Bounds on the lowest ²Σ⁺ and ⁴Π levels of CHeH⁶⁺ (line with spacings R and 2R, R = 0.8 bohr)

Three electrons move in the continuum around fixed nuclei: H, He and C lie on a line in that order, with spacings R and 2R, where R = 0.8. In atomic units Ĥ = h₁ + h₂ + h₃ + 1/r₁₂ + 1/r₁₃ + 1/r₂₃, with h = −∇²/2 − 1/r_H − 2/r_He − 6/r_C. Energies omit the nuclear repulsion, 2/0.8 + 12/1.6 + 6/2.4 = 12.5. The point group is C∞v, of whose rotations about the z axis only multiples of 45° are used to sort the states. In each of the sectors ²Σ⁺ (totally symmetric) and ⁴Π (transforming like x), the levels are E₀ ≤ E₁ ≤ …, with each multiplet counted once. Enclose E₀.

Bounds are rounded outwards (lower ones and ρ down, upper ones up). Percentage gaps come from the printed numbers.

The simplest bound unites the centres. With the hydrogen-like g_A = −∇²/2 − 9/r_A, h = (1/9)g_H + (2/9)g_He + (2/3)g_C, so dropping the repulsion and filling each g's shells gives at least −91.125 for doublets (1s² 2s) and −60.75 for quartets (1s 2s 2p). The states of h below −2.61 are counted by the eigenvalues above 1 of its Birman–Schwinger kernel. Expanding that in 1518 Sturmians, with a bound on the rest, shows that eigenvalue number 19 is at most 0.956, so there are only 18: 8×σ + 4×π + δ. Gaussian orbitals |i⟩ approximate those, and 3×π + 7×σ + δ more allow for correlation. Bounds on their residuals prove h ≥ Σ eᵢ|i⟩⟨i| − 2.61(1 − P), where P projects on all 33. These are the main ones used below, with their radius about the centre of charge, their mean inverse distance from each kind of centre (which shows where they sit) and their e:

orbital | √⟨r²⟩ | ⟨1/r_H⟩ | ⟨1/r_He⟩ | ⟨1/r_C⟩ | e
1σ | 0.683 | 0.42 | 0.63 | 6.00 | −19.673
2σ | 0.951 | 0.84 | 1.68 | 1.03 | −7.270
1π | 1.04 | 0.42 | 0.62 | 1.51 | −6.116
3σ | 1.35 | 0.43 | 0.60 | 1.50 | −5.791
4σ | 1.2 | 0.96 | 1.42 | 1.18 | −5.790
2π | 1.5 | 0.65 | 0.87 | 0.72 | −4.004
5σ | 1.9 | 0.93 | 0.93 | 0.59 | −3.703
1δ | 1.7 | 0.41 | 0.54 | 0.72 | −3.382

Without repulsion a configuration has its bare energy, the sum of its e. Bazley's projection restores part of the repulsion: by Cauchy–Schwarz, 1/r₁₂ is at least the operator that is (Q r₁₂ Q)⁻¹ on a set Q of orbital pairs and 0 elsewhere. One use of it is to split Ĥ into pairs, as half the sum of hᵢ + hⱼ + 2/rᵢⱼ. Each term is then above −25.372 (³Σ⁺) as a triplet and −32.874 (¹Σ⁺) as a singlet. That gives (3/4)(−25.372 − 32.874) ≥ −43.685 for doublets, which have on average 3/2 pairs of each kind, and (3/2)(−25.372) ≥ −38.058 for quartets, whose three pairs are all triplets. With the three projected repulsions kept together, a state with an electron outside P is only known to lie above the other two electrons' bound plus that electron's −2.61. That is a ceiling on the bounds, at −36.015 − 2.61 = −38.625 for doublets and −26.101 − 2.61 = −28.711 for quartets. With all pairs in Q, the sectors with the lowest bounds are:

sector | lowest configuration | bare | configurations | E₀ ≥
²Σ⁺ | (1σ)² 2σ | −19.673 − 19.673 − 7.270 = −46.616 | 2013 | −41.705
²Π | (1σ)² 1π | −19.673 − 19.673 − 6.116 = −45.462 | 2394 | −39.722
²Δ | (1σ)² 1δ | −19.673 − 19.673 − 3.382 = −42.728 | 1391 | ceiling
⁴Π | 1σ 2σ 1π | −19.673 − 7.270 − 6.116 = −33.059 | 1120 | −30.298
⁴Σ⁺ | 1σ 2σ 3σ | −19.673 − 7.270 − 5.791 = −32.734 | 827 | −30.281
⁴Σ⁻ | 1σ (1π)² | −19.673 − 6.116 − 6.116 = −31.905 | 507 | ceiling
⁴Δ | 1σ 2σ 1δ | −19.673 − 7.270 − 3.382 = −30.325 | 625 | ceiling
⁴Φ | 1σ 1π 1δ | −19.673 − 6.116 − 3.382 = −29.171 | 259 | ceiling

The next bare energies in ²Σ⁺ are (1σ)² 3σ at −45.137, (1σ)² 4σ at −45.136 and (1σ)² 5σ at −43.049. The next bare energies in ⁴Π are 1σ 1π 3σ at −31.580, 1σ 1π 4σ at −31.579 and 1σ 2σ 2π at −30.947. With Q limited to pairs of the lowest orbitals (34 s in all), the ceiling and the first two levels' bounds are:

orbitals | ²Σ⁺ ceiling | E₀ ≥ | E₁ ≥ | ⁴Π ceiling | E₀ ≥ | E₁ ≥
2 | −39.200 | −42.382 | −42.381 | −28.787 | −32.294 | −31.582
4 | −39.194 | −42.376 | −42.375 | −28.787 | −30.510 | −30.460
5 | −39.171 | −42.352 | −42.288 | −28.775 | −30.504 | −30.456
8 | −39.120 | −42.240 | −40.567 | −28.743 | −30.464 | −29.252
12 | −39.105 | −42.211 | −40.502 | −28.734 | −30.448 | −29.243
18 | −39.092 | −42.196 | −40.481 | −28.732 | −30.414 | −28.901
25 | −39.003 | −42.096 | −40.343 | −28.721 | −30.353 | −28.851
33 | −38.625 | −41.705 | −39.897 | −28.711 | −30.298 | −28.808

For a normalized ψ of K symmetrized correlated Gaussians, λ = ⟨Ĥ⟩ is an upper bound and r = (Ĥ − λ)ψ is the residual. If λ < ρ ≤ E₁, then (Ĥ − E₀)(Ĥ − ρ) ≥ 0, which gives Temple's E₀ ≥ λ − ‖r‖²/(ρ − λ). Even with half its kinetic energy, h is certified to stay above −42. So with T the electrons' kinetic energy and any s > 0, Ĥ + c ≥ (T + s)/2 for c = 126 + s/2. Dividing the product by Ĥ + c discounts the residual's short wavelengths, and gives the weighted bound E₀ ≥ λ − μ(ρ + c)/(ρ − λ) for a certified μ ≥ 2⟨r|(T + s)⁻¹|r⟩. Both norms are rounded up far enough to cover the rounding of λ.

²Σ⁺ has ρ = −39.9, s = 50 and c = 151:

K | λ | ‖r‖² | μ | Temple's bound | weighted bound | seconds
4 | −40.814 | 489 | 0.658 | −575.9 | −120.797 | 0.3
8 | −41.238 | 281 | 0.231 | −251.3 | −60.419 | 0.5
16 | −41.358 | 210 | 0.0930 | −185.4 | −48.445 | 1.1
32 | −41.410 | 126 | 0.0306 | −124.9 | −43.662 | 3.1
64 | −41.424 | 55.8 | 0.00571 | −78.1 | −41.841 | 12
128 | −41.4264 | 28.1 | 0.00102 | −59.9 | −41.5007 | 41
256 | −41.4268 | 14.3 | 0.000154 | −50.80 | −41.4381 | 160

In the last row ρ − λ = 1.5268, so the weighted bound subtracts 0.000154·111.1/1.5268 ≤ 0.0113.

⁴Π has ρ = −28.808, s = 50 and c = 151 (its Gaussians also reach ⁴Φ, which Bazley's bound puts above −28.711):

K | λ | ‖r‖² | μ | Temple's bound | weighted bound | seconds
2 | −29.135 | 373 | 1.15 | −1169.9 | −458.863 | 0.2
4 | −29.702 | 272 | 0.432 | −334.0 | −88.748 | 0.5
8 | −30.040 | 179 | 0.188 | −175.4 | −48.687 | 1.2
16 | −30.183 | 153 | 0.0962 | −141.5 | −38.732 | 3.0
32 | −30.240 | 101 | 0.0404 | −100.8 | −33.688 | 8.4
64 | −30.261 | 51.7 | 0.0122 | −65.9 | −31.287 | 21
128 | −30.267 | 21.9 | 0.00315 | −45.3 | −30.531 | 72

In the last row ρ − λ = 1.459, so the weighted bound subtracts 0.00315·122.192/1.459 ≤ 0.264.

Here are the lower bounds together. In brackets is each one's gap to the best upper bound, relative to the ionization energy (the ion's ground energy, from a separate trial function, less this level's upper bound: −35.744 + 41.426 = 5.682 for ²Σ⁺) and the mean electron repulsion (2.552 for ⁴Π).

method | ²Σ⁺ | ⁴Π
united centres | −91.125 (875%) | −60.75 (1194%)
bare | −46.616 (91%) | −33.059 (109%)
pairs | −43.685 (40%) | −38.058 (305%)
Bazley, 33 orbitals | −41.705 (4.9%) | −30.298 (1.2%)
Temple | −50.80 (165%) | −45.3 (589%)
weighted | −41.4381 (0.20%) | −30.531 (10%)
E₀ ∈ | [−41.4381, −41.4268] | [−30.298, −30.267]

⁴Π − ²Σ⁺ is in [11.1288, 11.1711], and the first row whose bound on ⁴Π proves that order is "bare". Adding 12.5 for the centres puts ²Σ⁺ above −28.939, at least 5.408 above separated ground-state C⁴⁺ + He⁺ + H⁺ (at most −(6 − 5/16)² − 2 ≤ −34.347, by a screened 1s² trial function). Adding 12.5 for the centres puts ⁴Π above −17.798, at least 2.702 above separated ground-state C⁵⁺ + He⁺ + H (−18 − 2 − 1/2 = −20.5). The lowest doublet is ²Σ⁺, as the same methods give ²Π ≥ −39.722 and at least −38.625 in every other sector. With only ⁴Σ⁺ ≥ −30.281 from Bazley's projection, this does not prove ⁴Π to be the lowest quartet. The last trial functions have these means, which are not bounds (Σ runs over the electrons or their pairs, and equivalent centres are averaged):

state | kinetic energy | r₁₂ | Σ1/rᵢⱼ | Σ1/r_H | Σ1/r_He | Σ1/r_C
²Σ⁺ | 34.918 | 1.22 | 4.816 | 1.965 | 3.357 | 12.080
⁴Π | 23.760 | 1.46 | 2.552 | 1.906 | 3.251 | 8.029